Bottom of the lowest band, from local energies, in a base-centred orthorhombic lattice with space group C222

A particle in the infinite continuum has H = −∇² + V, where

V = C₁ + 1.5 C₂ + C₃
C₁ = cos z
C₂ = cos x cos y
C₃ = sin x sin y sin z

The coordinates are the phases bᵢ·r of the conventional cell's reciprocal basis, so ∇² = ∂x² + 1.5∂y² + 2∂z², with energies in units of ħ²b₁²/2m. Reciprocal vectors G = (h, j, l) have integer entries with h + j even, and |G|² = h² + 1.5j² + 2l². Bound the least energy E₀, which is measured from V's mean.

Bounds are rounded outwards (lower ones down, upper ones up). Percentages come from the printed numbers.

Term by term V ≥ −(1×1 + 1.5×1 + 1×1) = −3.5, and subdividing the cell proves V ≥ v = −2.51. To improve on E₀ ≥ −2.51, write H = (∇ + ∇S)†·(∇ + ∇S) + ε, with S real and periodic. Here ε = V + ∇²S − |∇S|² is the local energy of exp(−S). The first term is nonnegative and annihilates exp(−S), so min ε ≤ E₀ ≤ max ε (Barta).

Build S from C₁, C₂ and C₃. Each symmetrized wave C below has −∇²C = tC, so its coefficient in ∇Cᵢ·∇Cⱼ is that in CᵢCⱼ times (tᵢ + tⱼ − t)/2.

wave | t | size at most
C₁ | 2 | 1
C₂ | 2.5 | 1
C₃ | 4.5 | 1
C₄ = cos 2x | 4 | 1
C₅ = cos x cos y cos z | 4.5 | 1
C₆ = cos 2y | 6 | 1
C₇ = cos 2z | 8 | 1
C₈ = cos 2x cos 2y | 10 | 1
C₉ = sin x sin y sin 2z | 10.5 | 1
C₁₀ = sin 2x sin 2y sin z | 12 | 1
C₁₁ = cos 2x cos 2z | 12 | 1
C₁₂ = cos 2y cos 2z | 14 | 1
C₁₃ = cos 2x cos 2y cos 2z | 18 | 1

C₁² = 1/2 + (1/2) C₇, so |∇C₁|² = 1 − C₇
C₁C₂ = C₅, so ∇C₁·∇C₂ = 0
C₁C₃ = (1/2) C₉, so ∇C₁·∇C₃ = −C₉
C₂² = 1/4 + (1/4) C₄ + (1/4) C₆ + (1/4) C₈, so |∇C₂|² = 5/8 + (1/8) C₄ − (1/8) C₆ − (5/8) C₈
C₂C₃ = (1/4) C₁₀, so ∇C₂·∇C₃ = −(5/8) C₁₀
C₃² = 1/8 − (1/8) C₄ − (1/8) C₆ − (1/8) C₇ + (1/8) C₈ + (1/8) C₁₁ + (1/8) C₁₂ − (1/8) C₁₃, so |∇C₃|² = 9/16 − (5/16) C₄ − (3/16) C₆ − (1/16) C₇ − (1/16) C₈ − (3/16) C₁₁ − (5/16) C₁₂ + (9/16) C₁₃

For S = s₁C₁ + s₂C₂ + s₃C₃, ε has mean −s₁² − 0.625 s₂² − 0.5625 s₃², and its terms include C₁ times 1 − 2 s₁, C₂ times 1.5 − 2.5 s₂ and C₃ times 1 − 4.5 s₃.

The coefficients 0.5, 0.6 and 2/9 would make ∇²S cancel V. Tuned for a term-by-term estimate, S = 0.39 C₁ + 0.6 C₂ + 0.22 C₃ gives
ε = −0.404325 + 0.22 C₁ + 0.01 C₃ − 0.029875 C₄ + 0.054075 C₆ + 0.155125 C₇ + 0.228025 C₈ + 0.1716 C₉ + 0.165 C₁₀ + 0.009075 C₁₁ + 0.015125 C₁₂ − 0.027225 C₁₃.
The waves add up to at most 1.0852 in size, so E₀ ≥ −1.490.

Tuned for the true minimum, S = 0.35 C₁ + 0.47 C₂ + 0.15 C₃ gives
ε = −0.27321875 + 0.3 C₁ + 0.325 C₂ + 0.325 C₃ − 0.02058125 C₄ + 0.03183125 C₆ + 0.12390625 C₇ + 0.13946875 C₈ + 0.105 C₉ + 0.088125 C₁₀ + 0.00421875 C₁₁ + 0.00703125 C₁₂ − 0.01265625 C₁₃.
Subdivision proves −0.761 ≤ ε ≤ 0.63 everywhere.

Since min ε is concave in S, it can be maximized numerically, and then proved by subdivision. The listed waves join S in order of their terms' sizes in the last ε above. The shortfall is measured from the upper end of −0.4652 ≤ E₀ ≤ −0.4651, which Ritz's method and a Schur complement give in 565 fully symmetric functions (the ground state is positive, so it has that symmetry).

waves in S | rounded coefficients of C₁, C₂, C₃ | E₀ ≥ | relative shortfall | time
C₁, C₂ and C₃ | 0.35, 0.47, 0.16 | −0.760 | 63% | 73 ms
+ C₇, C₈ | 0.41, 0.53, 0.17 | −0.626 | 35% | 0.2 s
+ C₆, C₉, C₁₀ | 0.44, 0.56, 0.19 | −0.560 | 20% | 0.5 s
+ C₄, C₅, C₁₁, C₁₂, C₁₃ | 0.44, 0.56, 0.20 | −0.523 | 12% | 1.2 s
+ 13 more from the previous row's ε | 0.46, 0.58, 0.21 | −0.482 | 3.6% | 0.9 s

Second-order perturbation theory gives −1²×(1/2)/2 − 1.5²×(1/4)/2.5 − 1²×(1/8)/4.5 ≈ −0.5028, which is provably too low, by about 8.1% of |E₀|.

Scale V by λ, and compare the first row's bound and relative shortfall with those of the Schur complement on the 6 functions of least t, which lowers λV among the rest to a floor proved afresh for each λ. Barta's bounds use the unrounded coefficients.

λ | E₀ at most | floor of λV | rounded coefficients in S | Barta | Schur
0.25 | −0.0312478 | −0.626 | 0.12, 0.15, 0.053 | −0.0650 (108%) | −0.0312511 (0.011%)
1 | −0.4651 | −2.51 | 0.35, 0.47, 0.16 | −0.760 (63%) | −0.4686 (0.75%)
4 | −4.73 | −10.1 | 0.86, 1.2, 0.34 | −5.59 (18%) | −6.44 (36%)
16 | −28.8 | −40.1 | 1.9, 2.6, 0.70 | −30.1 (4.5%) | −42.1 (46%)

Barta's bound is the higher only at λ = 4 and 16.